Bounds on ground-state correlations in the Hubbard model on a chain with triangles and five sites per cell at n = 1/5

Spin-½ electrons move on an infinite one-dimensional lattice with sites A, B, C, D and E in each cell. Each cell's bonds, with the far end's cell offset in brackets, are of three types:
  α: A–B, A–C, B–D, B–E, C–D, C–E
  β: B–C
  γ: C–B(1)
Coordination numbers are 2 for A, D and E, and 5 for B and C.

  H = −Σ_bonds t T_ij + Σ_sites U d_i,

with T_ij = Σ_σ (c†_iσ c_jσ + h.c.), n_i = n_i↑ + n_i↓ and d_i = n_i↑ n_i↓. Here t = 1 and U = 2. There are n = 1/5 electrons per site, or 1 per cell, and e is the ground-state energy per site. What can be proved about ⟨d(B0)⟩ and ⟨S(B0)·S(C0)⟩, with S_i the spin at i, and about other local means, in any ground state averaged over the translations and point symmetries of H? Sites are named by position, so B1 is site B of cell 1.

Bounds and proved ranges are rounded outwards (lower ends down, upper ends up). Percentages and ratios come from the printed numbers.

Averaging also over spin rotations changes none of the means bounded here. The state's expectation values (moments) have the given density, and obey four more kinds of constraint. Minimizing and maximizing a mean over all symmetric moments that do so is a semidefinite program, whose dual certifies the range.

Positivity: ⟨O†O⟩ ≥ 0 for every O on one bond, and for all linear combinations of the following. Operators are taken from windows: those of radius 0 to 4, counted in bonds, around the site A0 hold 1, 3, 7, 15 and 17 sites. The largest supplies c_i; b_i. That of radius 2 supplies S_i; {n_i, n_i²}; c_i c_i; c†_i c_j; c_i c_j; ñ_i c_j; S_i c_j; c†_i c_j c_j; S_i S_j; S_i c_l. Here a pair i, j is a bond; l is two bonds from i; ñ_i = n_i − 1; b_iσ = (2n_i,−σ − 1)c_iσ. Adjoints and all spin components are included. These involve 724 moments and give e ≥ −0.68270.

Energy: a ground state lies below every trial state. Uncorrelated sites, filled at random so as to minimize just the on-site terms, have energy 0. A Hartree–Fock state with no appreciable local spins and about equal densities on equivalent sites gives e ≤ −0.66879. Matrix-product states of bond dimension 16, 40 and 100 give e ≤ −0.67270, −0.67394 and −0.67417. So the moments' energy is held below −0.67417.

Stationarity: ⟨[H, O]⟩ = 0 for every number-conserving O. A search among O of low degree gave 41 independent equations with no new moments, raising the bound to −0.68259. Of five simple examples, the three most violated without stationarity follow. We write P_ij = c†_i↑ c†_i↓ c_j↓ c_j↑ + h.c., X_ij = Σ_σ (c†_iσ c_jσ + h.c.) n_i,−σ, Y_ij = Σ_σ (c†_iσ c_jσ + h.c.)(n_i,−σ − n_j,−σ)², S_ij = ½ c†_i σ c_j + h.c. (σ being the Pauli matrices) and R_kij = c†_k↑ c†_k↓ (c_i↓ c_j↑ + c_j↓ c_i↑) + h.c.
O = Σ_σ n_i,−σ c†_iσ c_jσ − h.c., with i = C0, j = B0, gives after merging equivalent terms
  4⟨d(B0)⟩ + 3⟨X(B0,A0)⟩ − ⟨n(B0) n(C0)⟩ + 4⟨S(B0)·S(C0)⟩ + 2⟨P(B0,C0)⟩ + ⟨Y(B0,C0)⟩ + ⟨X(B0,B1)⟩ − 1.5⟨n(B0) T(A0,C0)⟩ + 6⟨S(B0)·S(A0,C0)⟩ + 3⟨R(B0,A0,C0)⟩ − 0.5⟨n(C0) T(B0,B1)⟩ + 2⟨S(C0)·S(B0,B1)⟩ + ⟨R(C0,B0,B1)⟩ = 0.
From the best trial state's unrounded means these terms are about 0.06724, 0.13899, −0.05516, −0.14032, 0.06068, 0.15625, 0.05775, −0.08930, −0.24546, 0.13179, −0.02742, −0.12814 and 0.07315, with sum 0.00005. Without stationarity, the moments found at the lowest and highest ⟨d(B0)⟩ make it −0.21 and 0.27.
O = Σ_σ n_i,−σ c†_iσ c_jσ − h.c., with i = B1, j = C0, gives after merging equivalent terms
  4⟨d(B0)⟩ + 3⟨X(B1,A0)⟩ + ⟨X(B1,B0)⟩ − ⟨n(C0) n(B1)⟩ + 4⟨S(C0)·S(B1)⟩ + 2⟨P(C0,B1)⟩ + ⟨Y(C0,B1)⟩ − 1.5⟨n(B1) T(C0,A1)⟩ + 6⟨S(B1)·S(C0,A1)⟩ + 3⟨R(B1,C0,A1)⟩ − 0.5⟨n(B1) T(C0,C1)⟩ + 2⟨S(B1)·S(C0,C1)⟩ + ⟨R(B1,C0,C1)⟩ = 0.
From the best trial state's unrounded means these terms are about 0.06724, 0.12069, 0.06101, −0.07517, −0.12348, 0.04618, 0.14157, −0.06021, −0.22782, 0.13161, −0.02742, −0.12814 and 0.07315, with sum −0.00079. Without stationarity, the moments found at the lowest and highest ⟨d(B0)⟩ make it −0.20 and 0.24.
O = Σ_σ n_i,−σ c†_iσ c_jσ − h.c., with i = B1, j = A1, gives after merging equivalent terms
  4⟨d(B1)⟩ − ⟨n(A1) n(B1)⟩ + 4⟨S(A1)·S(B1)⟩ + 2⟨P(A1,B1)⟩ − ⟨X(A1,B1)⟩ + ⟨X(B1,A1)⟩ + ⟨Y(A1,B1)⟩ + ⟨X(B1,C1)⟩ − 0.5⟨n(B1) T(A1,C1)⟩ + 2⟨S(B1)·S(A1,C1)⟩ + ⟨R(B1,A1,C1)⟩ − ⟨n(B1) T(A1,D1)⟩ + 4⟨S(B1)·S(A1,D1)⟩ + 2⟨R(B1,A1,D1)⟩ − 0.5⟨n(B1) T(C0,A1)⟩ + 2⟨S(B1)·S(C0,A1)⟩ + ⟨R(B1,C0,A1)⟩ = 0.
Without stationarity, the moments found at the lowest and highest ⟨d(B0)⟩ make it −0.11 and 0.16.

Stability: the state is a ground state of H − μN for some chemical potential μ, so ⟨O†[H − μN, O]⟩ ≥ 0. This is imposed for linear combinations of one-site operators from the window of radius 2. Since μ is unknown, they have to conserve N. For Hermitian O it is the sum rule ⟨[O, [H, O]]⟩ ≥ 0:
  O = d(B1) gives 3⟨X(B1,A1)⟩ + ⟨X(B1,C1)⟩ + ⟨X(C0,B1)⟩ ≥ 0;
  O = n(B1) gives 3⟨T(A1,B1)⟩ + ⟨T(B1,C1)⟩ + ⟨T(C0,B1)⟩ ≥ 0.

The table has the proved ranges as constraints are added, and then as some are weakened again.
constraints | ⟨d(B0)⟩ | ⟨S(B0)·S(C0)⟩ | seconds
single bonds and energy | 0.0000 to 0.0625 | −0.1968 to 0.0344 | 0.1
positivity and energy | 0.0047 to 0.0316 | −0.0687 to −0.0098 | 11
+ stationarity | 0.0092 to 0.0234 | −0.0530 to −0.0186 | 12
+ stability | 0.0092 to 0.0234 | −0.0530 to −0.0186 | 11
all four, with the mean-field ceiling −0.66879 | 0.0073 to 0.0255 | −0.0580 to −0.0143 | 11
no energy ceiling | 0.0000 to 0.1696 | −0.2058 to 0.0894 | 9
no energy ceiling and no stability | 0.0000 to 0.1846 | −0.2083 to 0.0896 | 9
For ⟨d(B0)⟩, stationarity narrows the range by 47%. With no ceiling it is 12 times as wide, and there stability cuts 8.1% of the range. For ⟨S(B0)·S(C0)⟩, stationarity narrows the range by 42%. With no ceiling it is 8.6 times as wide.

With all constraints, the proved ranges are these, beside uncertified values.
mean | bonds apart | proved range | best trial state | mean field
⟨n(B0)⟩ | 0 | 0.3260 to 0.3342 | 0.3281 | 0.3269
⟨n(A0)⟩ | 0 | 0.1105 to 0.1160 | 0.1146 | 0.1154
⟨d(B0)⟩ | 0 | 0.0092 to 0.0234 | 0.0168 | 0.0267
⟨d(A0)⟩ | 0 | 0.0007 to 0.0034 | 0.0017 | 0.0033
⟨T(B0,C0)⟩ | 1 | 0.610 to 0.637 | 0.626 | 0.627
⟨T(A0,B0)⟩ | 1 | 0.373 to 0.385 | 0.382 | 0.384
⟨T(C0,B1)⟩ | 1 | 0.493 to 0.586 | 0.529 | 0.539
⟨T(B0,B1)⟩ | 2 | 0.359 to 0.471 | 0.411 | 0.421
⟨S(B0)·S(C0)⟩ | 1 | −0.0530 to −0.0186 | −0.0351 | −0.0369
⟨S(C0)·S(B1)⟩ | 1 | −0.061 to −0.009 | −0.031 | −0.027
⟨S(A0)·S(B0)⟩ | 1 | −0.018 to −0.005 | −0.012 | −0.014
⟨S(A0)·S(D0)⟩ | 2 | −0.0069 to −0.0009 | −0.0043 | −0.0050
⟨n(B0) n(C0)⟩ | 1 | 0.030 to 0.081 | 0.055 | 0.058
⟨n(C0) n(B1)⟩ | 1 | 0.030 to 0.114 | 0.075 | 0.071
⟨n(A0) n(B0)⟩ | 1 | 0.008 to 0.025 | 0.017 | 0.019
⟨P(C0,B1)⟩ | 1 | −0.001 to 0.045 | 0.023 | 0.036

The sign of the spin correlation is antiferromagnetic for ⟨S(B0)·S(C0)⟩, ⟨S(C0)·S(B1)⟩, ⟨S(A0)·S(B0)⟩ and ⟨S(A0)·S(D0)⟩. The ranges prove, for instance, ⟨n(B0)⟩ > ⟨n(A0)⟩, ⟨d(B0)⟩ > ⟨d(A0)⟩, ⟨T(B0,C0)⟩ > ⟨T(A0,B0)⟩ and ⟨T(B0,C0)⟩ > ⟨T(C0,B1)⟩. They exclude the mean-field value of ⟨d(B0)⟩. The energy itself is known to 1.2% of the 0.67417 gained over the uncorrelated sites: −0.68259 ≤ e ≤ −0.67417.